C–D stretches of propargyl alcohol, deuterated, with 4 quanta

In propargyl alcohol (SMILES C#CCO), with the dihedral C–C–O–H near 55°, take 2 C–D bonds that share their C atom (with D in place of H), namely those of the CD₂ group, and no other motion. With Δrᵢ a bond's extension and Morse parameters a = (1.95, 2) Å⁻¹, let xᵢ = aᵢΔrᵢ ∈ ℝ, pᵢ = −i∂/∂xᵢ and yᵢ = 1 − exp(−xᵢ). Masses, angles and B3LYP/def2-SVP force constants, rounded, give in cm⁻¹

H = 37.2p₁² + 39.1p₂² − 3.07p₁p₂ + 34500y₁² + 30900y₂² + 780y₁y₂.

With eigenvalues E₀ ≤ E₁ ≤ … counted by multiplicity, enclose the cluster E₁₀ to E₁₄, in which the bonds share 4 quanta. All claims are about this model, not about experiment.

Bounds, including derived ones and the highest Ritz value, are rounded outwards (lower ones down, upper ones up), and the fraction paid for each cross term is rounded up. Percentages come from the printed numbers.

Uncoupled, the Morse levels are 2265.745(v + ½) − 37.2(v + ½)² for bond 1 and 2198.354(v + ½) − 39.1(v + ½)² for bond 2. In products of those states the cluster's diagonal energies are 10534.0 for |40⟩; 10688.7 for |31⟩; 10689.1 for |22⟩; 10535.0 for |13⟩; 10226.4 for |04⟩. Moving one quantum gives elements such as ⟨40|H|31⟩ = −55.2, ⟨31|H|22⟩ = −67.6, ⟨22|H|13⟩ = −67.5 and ⟨13|H|04⟩ = −54.8; for harmonic bonds 1 and 2 with a single quantum it would be −1.535·29.26 + 390/29.26 = −31.6, where 29.26 is the geometric mean of √(34500/37.2) and √(30900/39.1). The eigenvalues of this block are the usual local-mode estimate, and are not bounds.

To count levels, pay for each cross term out of its two squares (2|ab| ≤ a² + b²). That leaves 0.959 of the pᵢ² terms and 0.988 of the yᵢ² terms, so H is at least a sum of Morse oscillators with levels 2205.458(v + ½) − 35.6748(v + ½)² for bond 1 and 2139.860(v + ½) − 37.4969(v + ½)² for bond 2. It gives E₁₀ ≥ 9963.8, which is 249 too low. But it has just 15 states with at most 4 quanta, and the lowest of the others, |05⟩, proves E₁₅ ≥ 11728.7.

That is 955 above the highest Ritz value in those 15 products, 10773.77, so Temple's inequality, with that Ritz vector's variance, gives E₁₄ ≥ 10749.38. For the other levels it would divide by spacings inside the cluster. Lehmann's method needs only the outer gap: if (H − λ)(H − 11728.7) is negative on a j-dimensional space, then E_(15−j) > λ. The table gives the distance between Lehmann's and Ritz's bounds before rounding (but with their floating-point margins), for three levels and for the widest in the cluster, which is also given relative to the cluster's spread of 555.

quanta in the basis | functions | E₀ | E₁₀ | E₁₄ | widest | widest/spread | time
≤ 4 | 15 | 9.7×10⁻⁵ | 9.8 | 24 | 24 | 4.3% | 20 ms
≤ 6 | 28 | 1.6×10⁻⁶ | 1.6 | 1.4 | 3.3 | 0.59% | 30 ms
≤ 8 | 45 | 3.8×10⁻⁷ | 0.028 | 0.039 | 0.043 | 0.0077% | 40 ms
≤ 10 | 66 | 4.3×10⁻⁷ | 0.0011 | 0.0012 | 0.0014 | 0.00025% | 50 ms

The best enclosures are 2212.45660 ≤ E₀ ≤ 2212.45661 and the following. The last column is the Ritz state's weight on products with all quanta in one bond, uncertified.

level | enclosure | block's eigenvalue | which is | weight
E₁₀ | [10213.1323, 10213.1335] | 10216.56 | too high | 0.97
E₁₁ | [10501.0582, 10501.0593] | 10504.70 | too high | 0.43
E₁₂ | [10520.8641, 10520.8655] | 10524.52 | too high | 0.48
E₁₃ | [10652.2649, 10652.2664] | 10655.99 | too high | 0.10
E₁₄ | [10768.0357, 10768.0370] | 10771.46 | too high | 0.02

The same calculation encloses the lower clusters. The lowest 2 levels of a cluster span [93.093, 93.094] with 1 quantum, [125.04, 125.05] with 2, [195.26, 195.27] with 3 and [287.92, 287.93] with 4. So for these C–D bonds the span provably grows from 1 to 4 quanta.

Gaps and ratios use the printed bounds unless stated. Intermediate decimals and uncertified values are each rounded from full precision.